Josephson array at offset charge 2/5 on the triangular tube: moment bootstrap

On the infinite triangular tube (three legs, joined by a triangle of rungs at every step), each site has a phase θ and an integer charge n = −i∂/∂θ. A site has 2 leg bonds and 2 rung bonds. With ν = n − 2/5 and θ_ij = θ_i − θ_j,
H = ½ Σ ν_i² − (1/3) Σ_leg cos θ_ij − (1/3) Σ_rung cos θ_ij.
Bound the ground-state energy per site, e.

Bounds and proved ranges are rounded outwards (lower ends down, upper ends up). Gaps come from the rounded bounds.

A first lower bound is an uncertainty relation. Let C + iS = (1/3) Σ_leg exp i(θ − θ_j) + (1/3) Σ_rung exp i(θ − θ_j) around a site, so that C² + S² ≤ 16/9. For A = ν − i(1/2)S, A†A ≥ 0 reads ν² ≥ ½C − ¼S². A site's energy is at least ½ν² − ½C ≥ (1/8)C² − ¼C − 2/9, so e ≥ −25/72. Using instead ν² ≥ 0.16 and C ≤ 4/3 gives −44/75.

Trial states give the upper bounds −0.1514 from a mean-field product with ⟨n⟩ = 0.40 and |⟨exp iθ⟩| = 0.73; −0.1604 from a product of clusters of 3 sites; −0.1663, −0.1705, −0.1732 and −0.1737 from matrix-product states of bond dimension 2, 4, 8 and 12.

The bootstrap works with the moments of a large periodic lattice's ground state, which stays a ground state when averaged over the space group, complex conjugation and the global phase. Let 1 be a neighbour of site 0 across a leg bond and 2 be a neighbour across a rung bond, with a prime for another such neighbour, and average over the choices. Products are Weyl-ordered. Then
e = ½⟨ν²⟩ − (1/3)⟨cos(θ₀ − θ₁)⟩ − (1/3)⟨cos(θ₀ − θ₂)⟩.
Minimizing this under constraints that the ground state obeys gives a lower bound. For any operators O, the matrix ⟨O†O′⟩ is positive (positivity), and ⟨[H, O]⟩ = 0 (stationarity). As no O can lower the energy, the matrix G(O, O′) = ½⟨O†[H, O′] + O′†[H, O]⟩ is positive too (stability). For example,
⟨[H, ν₀ exp i(θ₀ − θ₁)]⟩ = −1/6 − (1/6)⟨cos(θ₁ − θ₁′)⟩ − (1/3)⟨cos(θ₁ − θ₂)⟩ − ⟨ν₀ν₁ cos(θ₀ − θ₁)⟩ + ⟨ν₀² cos(θ₀ − θ₁)⟩ + (1/6)⟨cos(2θ₀ − 2θ₁)⟩ + (1/6)⟨cos(2θ₀ − θ₁ − θ₁′)⟩ + (1/3)⟨cos(2θ₀ − θ₁ − θ₂)⟩ = 0
⟨[H, ν₀ exp i(θ₀ − θ₂)]⟩ = −1/6 − (1/3)⟨cos(θ₁ − θ₂)⟩ − (1/6)⟨cos(θ₂ − θ₂′)⟩ − ⟨ν₀ν₂ cos(θ₀ − θ₂)⟩ + ⟨ν₀² cos(θ₀ − θ₂)⟩ + (1/6)⟨cos(2θ₀ − 2θ₂)⟩ + (1/3)⟨cos(2θ₀ − θ₁ − θ₂)⟩ + (1/6)⟨cos(2θ₀ − θ₂ − θ₂′)⟩ = 0
G(exp(iθ), exp(iθ)) = 1/2 + ⟨ν⟩
G(exp(−iθ), exp(−iθ)) = 1/2 − ⟨ν⟩
G(exp i(θ₀ − θ₁), exp i(θ₀ − θ₁)) = 1

The first rung is positivity for the operators 1, ν₀, and ν_j and exp ±iθ_0j for the 4 neighbours j of site 0. Later rungs add stationarity and stability, which grow with the moments in use, and these groups of operators (not counting any that the first rung has):
phases (29 operators): exp iθ within five steps
far (58 operators): ν and exp iθ_ij on bonds with an end within two steps
two-step (24 operators): exp iθ_ik for two-step paths ijk that contain site 0
doubles (44 operators): exp 2iθ_ij on bonds at site 0, and exp ±i(θ_ji + θ_jk) for paths ijk that contain site 0
kicks (52 operators): exp iθ_i times 1, ν_i, ν_j or exp iθ_ij, and adjoints, on the same bonds
currents (16 operators): ν_i exp ±iθ_ij there
integers: ⟨O†N(N − 1)O′⟩ is positive for phase factors O, as N = n₀ or n₀ + n_j is a whole number
Each dual certificate is checked in interval arithmetic. Its residual is controlled by a priori bounds from ⟨ν²⟩ ≤ 1.5, which holds because e is at most the energy of n = 0.

Each row keeps the earlier constraints. Where there was a choice, the first column shows the gap that each candidate would leave, and the best was taken. Gaps to −0.1737 are relative to the best trial state's gain over the state n = 0, which is 0.08 + 0.1737 = 0.2537.
gap if added | added | moments | largest matrix | e ≥ | gap | seconds (other candidates excluded)
– | first rung | 21 | 14 | −0.2832 | 43% | 0.01
phases 43%, far 38%, two-step 33%, doubles 25%, kicks 22%, currents 22%, integers 43%, stationarity 43%, stability 43% | kicks | 74 | 26 | −0.2300 | 22% | 0.05
phases 22%, far 19%, two-step 21%, doubles 22%, currents 22%, integers 22%, stationarity 22%, stability 22% | far | 143 | 72 | −0.2226 | 19% | 0.2
phases 19%, two-step 18%, doubles 19%, currents 16%, integers 19%, stationarity 18%, stability 19% | currents | 224 | 88 | −0.2153 | 16% | 0.2
phases 16%, two-step 15%, doubles 13%, integers 13%, stationarity 14%, stability 16% | doubles | 522 | 132 | −0.2062 | 13% | 0.7
phases 13%, two-step 12%, integers 11%, stationarity 12%, stability 13% | integers | 572 | 132 | −0.2018 | 11% | 0.8
phases 11%, two-step 9.9%, stationarity 10%, stability 11% | two-step | 847 | 154 | −0.1988 | 9.9% | 2
phases 9.9%, stationarity 9.4%, stability 9.9% | stationarity | 847 | 154 | −0.1976 | 9.4% | 2
phases 9.4%, stability 9.4% | phases | 903 | 154 | −0.1976 | 9.4% | 2
– | stability | 1077 | 154 | −0.1976 | 9.4% | 3
The last rung has 70 stationarity equations. Its gap is 15% without currents, 12% without far, 11% without integers, 10% without two-step, 10% without doubles, 9.9% without stationarity and still 9.4% without any one of kicks, phases or stability.

Some optimal moments of the first and last rungs follow. They are uncertified, and quantities at an optimum use their unrounded values. Extremizing a moment on the last rung, with the energy held below the best trial state's, proves a range for it. A dash marks a first-rung moment that isn't in e.
moment | first rung | last rung | proved range
⟨ν⟩ | – | −0.01 | −0.15 to 0.18
⟨ν²⟩ | 0.26 | 0.39 | 0.34 to 0.50
⟨cos(θ₀ − θ₁)⟩ | 0.63 | 0.58 | 0.47 to 0.64
⟨cos(θ₀ − θ₂)⟩ | 0.61 | 0.60 | 0.48 to 0.65
⟨ν₀ν₁⟩ | – | −0.07 | −0.16 to 0.02
⟨cos(2θ₀ − 2θ₁)⟩ | – | 0.11 | 0.01 to 0.17
The mean charge ⟨n⟩ = ⟨ν⟩ + 2/5 is strictly between 0 and 1, which excludes a Mott insulator of integer filling. In all, −0.1976 ≤ e ≤ −0.1737. Fitted to the last rung's moments, the operator A ≈ ν₀ + 0.014 − 0.34i Σ_leg sin θ_0j − 0.35i Σ_rung sin θ_0j + 0.051i Σ_leg sin 2θ_0j + 0.069i Σ_rung sin 2θ_0j has ⟨A†A⟩ = 0.018 before rounding, against 0.39 for its first term alone, so its square is a nearly tight constraint.

With kicks, far, currents, doubles and integers added, at other Josephson couplings:
factor | e ≥ | trial state's e | ⟨ν⟩
1/4 | 0.051 | 0.063 | −0.35 to 0.08
1/2 | −0.022 | −0.002 | −0.29 to 0.19
2 | −0.636 | −0.616 | −0.20 to 0.20
4 | −1.643 | −1.610 | −0.26 to 0.26